Completing the square for HeH₄⁵⁺ as a trigonal umbrella

Nucleus 1 (charge 1) is at (0,0,0); nuclei 2–4 (charge 1) are at height z = −0.75, 0.9 from the z axis, at azimuths 0°, 120° and 240°; nucleus 5 (charge 2) is at (0,0,1.2). They are held fixed. An electron in ℝ³, at distances r₁, …, r₅ from them, has H = −½Δ − 1/r₁ − 1/r₂ − 1/r₃ − 1/r₄ − 2/r₅ in atomic units. We bound its ground energy E from below by an inequality that holds point by point.

Bounds are rounded outwards (lower ones down, upper ones up). Gaps, and the percentages of them closed, come from the printed numbers.

For any real vector field F, ‖∇ψ + Fψ‖² ≥ 0 shows that E is at least the infimum of W = V + ½div F − ½|F|², V being H's potential. With unit vectors uᵢ pointing away from the nuclei, div uᵢ = 2/rᵢ. So F = u₁ + u₂ + u₃ + u₄ + 2u₅ cancels V exactly, but reaches |F| = 6 far away and proves only E ≥ −18.

The point group C₃v makes the sites within {2–4} equivalent. The distances are
site | to 1 | to 2 | to 3 | to 4 | to 5
1 | 0 | 1.17 | 1.17 | 1.17 | 1.2
2 | 1.17 | 0 | 1.56 | 1.56 | 2.15
5 | 1.2 | 2.15 | 2.15 | 2.15 | 0

Keep those cusps but let F = Σ fᵢuᵢ weaken with tᵢ = rᵢ/(rᵢ + 1.2). Then V + ½div F = Σ [(fᵢ − Zᵢ)/rᵢ + ½uᵢ·∇fᵢ], Zᵢ being the charges. Tuning the coefficients, and then searching among round ones nearby, gives
f₁ = 1 − 2.2t₁ − 0.3t₁² + 0.2t₁(t₂+t₃+t₄) + 3.2t₁t₅,
f₂ = 1 − 1.5t₂ − 1.6t₂² + 0.8t₂(t₃+t₄) + 0.4t₂t₅,
f₅ = 2 − 2.8t₅ − 3.5t₅² + 0.8t₅t₁ + 1.5t₅(t₂+t₃+t₄),
and the others by symmetry. Far away every t is 1, so Σ fᵢ = 2.3 + 3×(−0.1) + 1 = 3 and W = −4.5. At some nearer points, in floating point, with W from the two rounded columns before it:
point | all tᵢ | all fᵢ | V + ½div F | ½F² | W
centroid | 0.15 0.47 0.47 0.47 0.54 | 0.96 0.40 0.40 0.40 0.66 | −4.052 | 0.510 | −4.562
midway 1–2 | 0.33 0.33 0.51 0.51 0.58 | 0.94 0.68 0.28 0.28 0.54 | −3.909 | 0.414 | −4.323
midway 1–5 | 0.33 0.57 0.57 0.57 0.33 | 0.70 0.21 0.21 0.21 1.63 | −4.009 | 0.076 | −4.085
midway 2–3 | 0.42 0.39 0.39 0.53 0.63 | 0.97 0.55 0.55 0.22 0.33 | −3.590 | 0.984 | −4.574
midway 2–5 | 0.30 0.47 0.56 0.56 0.47 | 0.86 0.45 0.22 0.22 1.14 | −3.766 | 0.877 | −4.643
At a nucleus W stays finite, but can depend on the direction of approach: −4.76 ± 0.02 at 1, −4.16 ± 0.46 at 2 and −4.05 ± 0.72 at 5. The lowest value that a search finds is −4.811, at the distances 1.3, 2.1, 2.1, 2.5, 0.60 from the nuclei. Points prove nothing between them, so interval arithmetic covers space, up to symmetry, with about 30000 boxes, and proves W ≥ −4.82 in all of them and beyond. Hence E ≥ −4.82.

W is concave in the coefficients, so tuning them is a convex problem. The proved floors below come from unrounded coefficients, tuned with a penalty on their size and a margin far away to spare boxes; the last column is the optimum without those, on sample points and uncertified. If ten million boxes give no proof, the penalty is raised, and the table counts only the last try. Gaps are measured from the top of −4.5970 ≤ E ≤ −4.5899, which 16 Sturmian shells give in 2.4 s.
terms in fᵢ | coefficients | E ≥ | gap/(−E) | boxes | time | optimum
tᵢ | 3 | −6.93 | 51% | 3000 | 0.3 s | −6.90
up to tᵢ² | 6 | −5.23 | 14% | 100000 | 0.8 s | −5.20
up to tᵢ⁴ | 12 | −5.11 | 11% | 900000 | 2.6 s | −5.10
up to tᵢ², tᵢtⱼ | 13 | −4.75 | 3.5% | 200000 | 2.7 s | −4.74
up to tᵢ³, tᵢtⱼ | 16 | −4.677 | 1.9% | 800000 | 6.5 s | −4.675
up to tᵢ⁴, tᵢtⱼ, tᵢ²tⱼ, tᵢtⱼ² | 33 | −4.633 | 0.94% | 2000000 | 15 s | −4.612

From the optimum −5.20, two more powers of tᵢ close 16% of the gap, and the products tᵢtⱼ instead close 75%. Leaving out one product and its symmetric partners lowers the optimum −4.74 to −4.82 for t₁t₅ (1.2 apart) and −4.78 for t₂t₅ (2.15 apart), but widens the fourth row's optimal gap by under a fifth for t₁t₂ (1.17 apart) or t₂t₃ (1.56 apart).